Quantum bond vibrations in a C₁₉H₁₅⁺ skeleton with one five-membered ring and two six-membered rings

In a Su–Schrieffer–Heeger model without Coulomb terms, 18 π electrons in all, each of spin ½, move on 19 carbon atoms, bonded along 1–2–3–4–5–6–7–8–9–10–11–12–13–9, 4–14–15–16–17–18–19–14, 5–10. The one-electron matrix h has −t on each of the 21 bonds, and each t is the coordinate of its own untruncated oscillator, with the potential (t − 1)²/κ and the quantum ω. In units of an unstrained bond's hopping, κ = 0.8 and ω = 0.1. Enclose the ground energy E, counted from the free oscillators' zero-point energy.

Bounds are rounded outwards (lower ones down, upper ones up), and both terms of a bond's energy are rounded so as to lower it. The tables' gaps come from the printed numbers.

At t = 1, det(x + h) = (x − 1)(x + 1)(x¹⁷ − 20x¹⁵ + 162x¹³ − 2x¹² − 689x¹¹ + 26x¹⁰ + 1667x⁹ − 126x⁸ − 2315x⁷ + 288x⁶ + 1755x⁵ − 318x⁴ − 627x³ + 148x² + 68x − 16). The occupied Hückel levels are −2.444, −2.158, −1.768, −1.518, −1.304, −1.095, −1.000, −0.735, −0.525, which before rounding give −25.093. A Lewis structure that doubles 2–3, 4–5, 6–7, 8–9, 10–11, 12–13, 14–19, 15–16, 17–18, at t = 1.8, gives E ≤ −9·2.8 = −25.2.

At any geometry the electrons' energy is at least −tr|X| − μ, with X = h − μ, and tr|X| ≤ tr(A + XA⁻¹X)/2 for every matrix A > 0. That is quadratic in the t's, so H lies above a set of softened harmonic oscillators. For μ = 0 and a diagonal A, each atom adds −A/2. A bond gains −ct², with c the mean of 1/A on its two atoms, and its ground energy is −c/(1 − κc) + (ω/2)(√(1 − κc) − 1).
A = 2.3, as in McClelland's bound, gives E ≥ −19·1.15 − 21(0.6667 + 0.0097) = −36.0544. Better, take A = 1.7 on the one atom with one bond, 2.2 on the 13 atoms with two bonds and 2.6 on the five atoms with three bonds:
one bond of type 1–2: c = 195/374, 1 − κc = 109/187, energy −0.8945 − 0.0119
nine bonds of type 2–2: c = 5/11, 1 − κc = 7/11, energy −0.7143 − 0.0102
seven bonds of type 2–3: c = 60/143, 1 − κc = 95/143, energy −0.6316 − 0.0093
four bonds of type 3–3: c = 5/13, 1 − κc = 9/13, energy −0.5556 − 0.0084
So E ≥ −(1·1.7 + 13·2.2 + 5·2.6)/2 − 1·0.9064 − 9·0.7245 − 7·0.6409 − 4·0.564 = −35.8192.

From above, relaxing the bonds to t = 1 + κp, with p the bond order, moves the levels to −3.51, −3.18, −2.64, −2.30, −1.95, −1.60, −1.54, −1.19, −0.88, at an elastic cost of 6.294. From the unrounded levels, that determinant gives E ≤ −31.309, and mixing in states with one phonon and one electron–hole pair gives E ≤ −31.393 (40 ms). The unrounded levels' HOMO–LUMO gap goes from 0.296 to 0.610. The tables give upper minus lower bound relative to the upper bound's gain over Hückel, here 6.300. The choice A = |X|, with μ at the Fermi level, makes the inequality exact at one geometry. At the relaxed one its diagonal is 1.55, 2.12, 1.84, 2.22, 2.20, 1.97, 2.00, 1.94, 2.24, 2.22, 1.73, 2.00, 1.77, 2.30, 1.98, 2.05, 2.01, 2.05, 1.98. The first two rows are worked above, and the last bound is a separate certificate with a full matrix A.
A | E ≥ | gap
a number | −36.0544 | 74%
by number of bonds | −35.8192 | 70%
|X| with every t ≈ 1.48 | no bound: the oscillators are unstable | undefined
|X| at the relaxed geometry | no bound: the oscillators are unstable | undefined
optimized (0.1 s) | −31.763 | 5.9%

The optimized A leaves frequencies of 0.17 to 0.82 times ω. Against the determinant it loses 0.454, 12% of that in the potential's minimum and 88% in zero-point energy, while the phonon admixture gains 0.084. Uncertified:
bonds | Hückel p | relaxed t | mean t in the lower bound
1–2 | 0.80 | 1.70 | 1.68
2–3 | 0.56 | 1.37 | 1.38
3–4 | 0.61 | 1.57 | 1.54
4–5 | 0.52 | 1.38 | 1.36
4–14 | 0.41 | 1.27 | 1.30
5–6 | 0.49 | 1.37 | 1.41
5–10 | 0.53 | 1.45 | 1.44
6–7 | 0.74 | 1.64 | 1.59
7–8 | 0.56 | 1.39 | 1.44
8–9 | 0.65 | 1.59 | 1.53
9–10 | 0.51 | 1.38 | 1.38
9–13 | 0.45 | 1.27 | 1.32
10–11 | 0.54 | 1.44 | 1.41
11–12 | 0.61 | 1.44 | 1.47
12–13 | 0.70 | 1.62 | 1.56
14–15, 14–19 | 0.60 | 1.50 | 1.48
15–16, 18–19 | 0.68 | 1.54 | 1.54
16–17, 17–18 | 0.66 | 1.53 | 1.52

one change | range of relaxed t | E ≥, relaxed A | E ≥, optimized A | E ≤ | gap
ω = 0.03 | as above | unstable | −31.475 | −31.336 | 2.2%
ω = 0.3 | as above | unstable | −32.492 | −31.529 | 15%
ω = 0.5 | as above | unstable | −33.139 | −31.642 | 23%
ω = 1 | as above | unstable | −34.581 | −31.861 | 40%
κ = 0.1 | 1.04 to 1.08 | −25.937 | −25.935 | −25.877 | 7.4%
κ = 0.2 | 1.08 to 1.16 | −26.779 | −26.772 | −26.662 | 7.0%
κ = 0.3 | 1.11 to 1.25 | −27.619 | −27.606 | −27.448 | 6.7%
κ = 1.2 | 1.33 to 2.08 | unstable | −35.121 | −34.581 | 5.7%
κ = 1.5 | 1.36 to 2.38 | unstable | −37.667 | −36.995 | 5.6%